(s + d)⊗h pseudo-Jahn–Teller model: sixth level of a sector

A level |s⟩ (σz = −1) and five degenerate levels |i⟩ (σz = +1) are mixed by five degenerate vibrations aᵢ. Their number of quanta, N = Σaᵢ†aᵢ, has no cut-off, and in units of one quantum
H = N + 0.5σz + 0.6Σᵢ(|s⟩⟨i| + |i⟩⟨s|)(aᵢ + aᵢ†).
Enclose the sixth-lowest eigenvalue E among the states that H connects to |s⟩ with no quanta.

Bounds are rounded outwards (lower ones down, upper ones up). Gaps come from the printed numbers.

Rotations and reflections leave one state for each N: (Σaᵢ†²)ʲ on the starting state for N = 2j, and Σaᵢ†|i⟩⟨s| on that for N = 2j+1. Raising an |s⟩ state gives Σaᵢaᵢ† = N + 5 as the squared norm, and lowering it gives N. In this chain d(n) = ⟨n|H|n⟩ and β(n) = ⟨n−1|H|n⟩², counting sites from 0.
d(2j) = 2j − 0.5, β(2j) = 0.36(2j).
d(2j+1) = (2j+1) + 0.5 = 2j + 1.5, β(2j+1) = 0.36(2j+5).
Thus d = −0.5, 1.5, 1.5, 3.5, 3.5, 5.5, 5.5, 7.5, … and β = 0, 1.8, 0.72, 2.52, 1.44, 3.24, 2.16, 3.96, ….

For any weight q > 0, a link can lower the energy by at most qψ(n)² + (β/q)ψ(n−1)², by a completed square. So H ≥ diag R, with R(n) = d(n) − q(n) − β(n+1)/q(n+1) and q(0) = 0. For the tail, q(2j) = 0.25(2j) and q(2j+1) = 0.25(2j+5) give
R(2j) = 2j − 0.5 − 0.25(2j) − 1.44 = 1.5j − 1.94,
R(2j+1) = 2j + 1.5 − 0.25(2j+5) − 1.44 = 1.5j − 1.19.
Beyond site 12, R(n) ≥ R(13) = 7.81 ≥ x = 4.737, so there the pivots of H − x, eliminated inwards by p(n) = d(n) − x − β(n+1)/p(n+1), are at least q(n). From q(13) = 4.25, rounding down:
p(12): 6.763 − 6.12/4.25 → 5.323
p(11): 6.763 − 4.32/5.323 → 5.951
p(10): 4.763 − 5.4/5.951 → 3.855
p(9): 4.763 − 3.6/3.855 → 3.829
p(8): 2.763 − 4.68/3.829 → 1.54
p(7): 2.763 − 2.88/1.54 → 0.892
p(6): 0.763 − 3.96/0.892 → −3.677
p(5): 0.763 + 2.16/3.677 → 1.35
p(4): −1.237 − 3.24/1.35 → −3.637
p(3): −1.237 + 1.44/3.637 → −0.842
p(2): −3.237 + 2.52/0.842 → −0.245
p(1): −3.237 + 0.72/0.245 → −0.299
p(0): −5.237 + 1.8/0.299 → 0.783
With five negative pivots, Sylvester's law of inertia allows at most five levels below x, so E ≥ 4.737.

Cutting the chain after site 12 can only raise each level (Ritz). At x = 4.739, rounding up:
p(12): 6.761 → 6.761
p(11): 6.761 − 4.32/6.761 → 6.123
p(10): 4.761 − 5.4/6.123 → 3.88
p(9): 4.761 − 3.6/3.88 → 3.834
p(8): 2.761 − 4.68/3.834 → 1.541
p(7): 2.761 − 2.88/1.541 → 0.893
p(6): 0.761 − 3.96/0.893 → −3.673
p(5): 0.761 + 2.16/3.673 → 1.35
p(4): −1.239 − 3.24/1.35 → −3.639
p(3): −1.239 + 1.44/3.639 → −0.843
p(2): −3.239 + 2.52/0.843 → −0.249
p(1): −3.239 + 0.72/0.249 → −0.347
p(0): −5.239 + 1.8/0.347 → −0.051
Six are negative, so E < 4.739.

Likewise, with more digits and enough sites to converge, for levels 1 to 7:
level | uncoupled | lower | upper
1 | −0.5 | −1.2456 | −1.2455
2 | 1.5 | 0.3189 | 0.3190
3 | 1.5 | 1.8619 | 1.8620
4 | 3.5 | 2.5019 | 2.5020
5 | 3.5 | 3.6431 | 3.6432
6 | 5.5 | 4.7383 | 4.7384
7 | 5.5 | 5.4919 | 5.4920
Levels 3 and 4 stay at least 0.639 apart.

Levels 5 to 7 have the mean spacing D ≈ 0.924. Each row is a separate certificate, whose pivots keep more digits than the worked ones.
last site kept | lower (pivots) | upper (chain cut there) | gap/D | time
5 | 2.56 (tail) | 6.71 | 4.5 | 3 ms
6 | 3.31 (tail) | 5.26 | 2.1 | 3 ms
8 | 4.715 | 4.806 | 0.098 | 3 ms
10 | 4.7336 | 4.7432 | 0.010 | 3 ms
13 | 4.738377 | 4.738395 | 1.9e-5 | 4 ms
15 | 4.738387540 | 4.738387628 | 9.5e-8 | 3 ms
(tail): set by the least R further out.

The uncertified eigenvector's largest weights are 48.6% on site 3, 13.7% on site 2 and 9.4% on site 5, with ⟨N⟩ ≈ 4.11 and ⟨σz⟩ ≈ 0.393.